Completing the square for LiH₄⁶⁺ as a piece of the diamond lattice

Nuclei 1–5, of charges 1, 1, 3, 1, 1, are fixed at (0,1,1), (1,0,2), (1,2,0), (2,3,1) and (3,2,2), in units of 0.8/√3. An electron in ℝ³, at distances r₁, …, r₅ from them, has H = −½Δ − 1/r₁ − 1/r₂ − 3/r₃ − 1/r₄ − 1/r₅ in atomic units. We bound its ground energy E from below by an inequality that holds point by point.

Bounds are rounded outwards (lower ones down, upper ones up), and the proved floor on W also leaves a small margin. Gaps, and the percentages of them closed, come from the printed numbers.

For any real vector field F, ‖∇ψ + Fψ‖² ≥ 0 shows that E is at least the infimum of W = V + ½div F − ½|F|², V being H's potential. With unit vectors uᵢ pointing away from the nuclei, div uᵢ = 2/rᵢ. So F = u₁ + u₂ + 3u₃ + u₄ + u₅ cancels V exactly, but reaches |F| = 7 far away and proves only E ≥ −24.5.

The point group Cs makes the sites within {1,4} and {2,5} equivalent. The distances are
site | to 1 | to 2 | to 3 | to 4 | to 5
1 | 0 | 0.8 | 0.8 | 1.31 | 1.53
2 | 0.8 | 0 | 1.31 | 1.53 | 1.31
3 | 0.8 | 1.31 | 0 | 0.8 | 1.31

Keep those cusps but let F = Σ fᵢuᵢ weaken with tᵢ = rᵢ/(rᵢ + 1). Then V + ½div F = Σ [(fᵢ − Zᵢ)/rᵢ + ½uᵢ·∇fᵢ], Zᵢ being the charges. Tuning the coefficients, and then searching among round ones nearby, gives
f₁ = 1 − 2t₁ − 3t₁² + 6t₁t₂ + 2t₁t₃ − 4.5t₁t₄,
f₂ = 1 − 2t₂ − 3.5t₂² + 4t₂t₄ + t₂t₅,
f₃ = 3 − 2t₃ − 6.5t₃² + 7t₃(t₁+t₄) − 2.5t₃(t₂+t₅),
and the others by symmetry. Far away every t is 1, so Σ fᵢ = 2×(−0.5) + 2×0.5 + 3.5 = 3.5 and W = −6.125. At some nearer points, in floating point, with W from the two rounded columns before it:
point | all tᵢ | all fᵢ | V + ½div F | ½F² | W
centroid | 0.42 0.46 0.38 0.42 0.46 | 0.34 0.32 2.64 0.34 0.32 | −5.926 | 2.990 | −8.916
midway 1–2 | 0.29 0.29 0.50 0.58 0.58 | 0.22 0.97 2.31 0.68 −0.50 | −5.827 | 2.411 | −8.238
midway 1–3 | 0.29 0.50 0.29 0.50 0.58 | 0.56 0.41 2.70 0.62 −0.37 | −5.788 | 2.406 | −8.194
midway 2–3 | 0.32 0.40 0.40 0.51 0.53 | 0.34 0.68 2.56 0.51 −0.17 | −6.085 | 2.486 | −8.571
midway 1–4 | 0.40 0.51 0.32 0.40 0.51 | 0.49 0.14 2.66 0.49 0.14 | −5.760 | 3.236 | −8.996
At a nucleus W stays finite, but can depend on the direction of approach: −8.19 ± 0.77 at 1, −6.85 ± 2.07 at 2 and −7.04 ± 0.35 at 3. The lowest value that a search finds is −9.147, at the distances 0.95, 1.3, 0.37, 0.94, 1.3 from the nuclei. Points prove nothing between them, so interval arithmetic covers space, up to symmetry, with about 60000 boxes, and proves W ≥ −9.16 in all of them and beyond. Hence E ≥ −9.16.

W is concave in the coefficients, so tuning them is a convex problem. The proved floors below come from unrounded coefficients, tuned with a penalty on their size and a margin far away to spare boxes; the last column is the optimum without those, on sample points and uncertified. If ten million boxes give no proof, the penalty is raised, and the table counts only the last try. Gaps are measured from the top of −8.636 ≤ E ≤ −8.590, which 11 Sturmian shells give in 2.4 s.
terms in fᵢ | coefficients | E ≥ | gap/(−E) | boxes | time | optimum
tᵢ | 3 | −12 | 40% | 3000 | 0.2 s | −11.9
up to tᵢ² | 6 | −11 | 28% | 6000 | 0.3 s | −10.8
up to tᵢ⁴ | 12 | −9.57 | 11% | 60000 | 0.7 s | −9.54
up to tᵢ², tᵢtⱼ | 16 | −9.02 | 5.0% | 300000 | 1.7 s | −8.99
up to tᵢ³, tᵢtⱼ | 19 | −8.84 | 2.9% | 600000 | 3.4 s | −8.83
up to tᵢ⁴, tᵢtⱼ, tᵢ²tⱼ, tᵢtⱼ² | 42 | −8.652 | 0.72% | 6000000 | 23 s | −8.650

From the optimum −10.8, two more powers of tᵢ close 57% of the gap, and the products tᵢtⱼ instead close 82%. Leaving out one product and its symmetric partners lowers the optimum −8.99 to −9.31 for t₁t₃ (0.8 apart) and −9.08 for t₁t₂ (0.8 apart), but widens the fourth row's optimal gap by under a fifth for t₁t₄ (1.31 apart), t₁t₅ (1.53 apart), t₂t₃ (1.31 apart) or t₂t₅ (1.31 apart).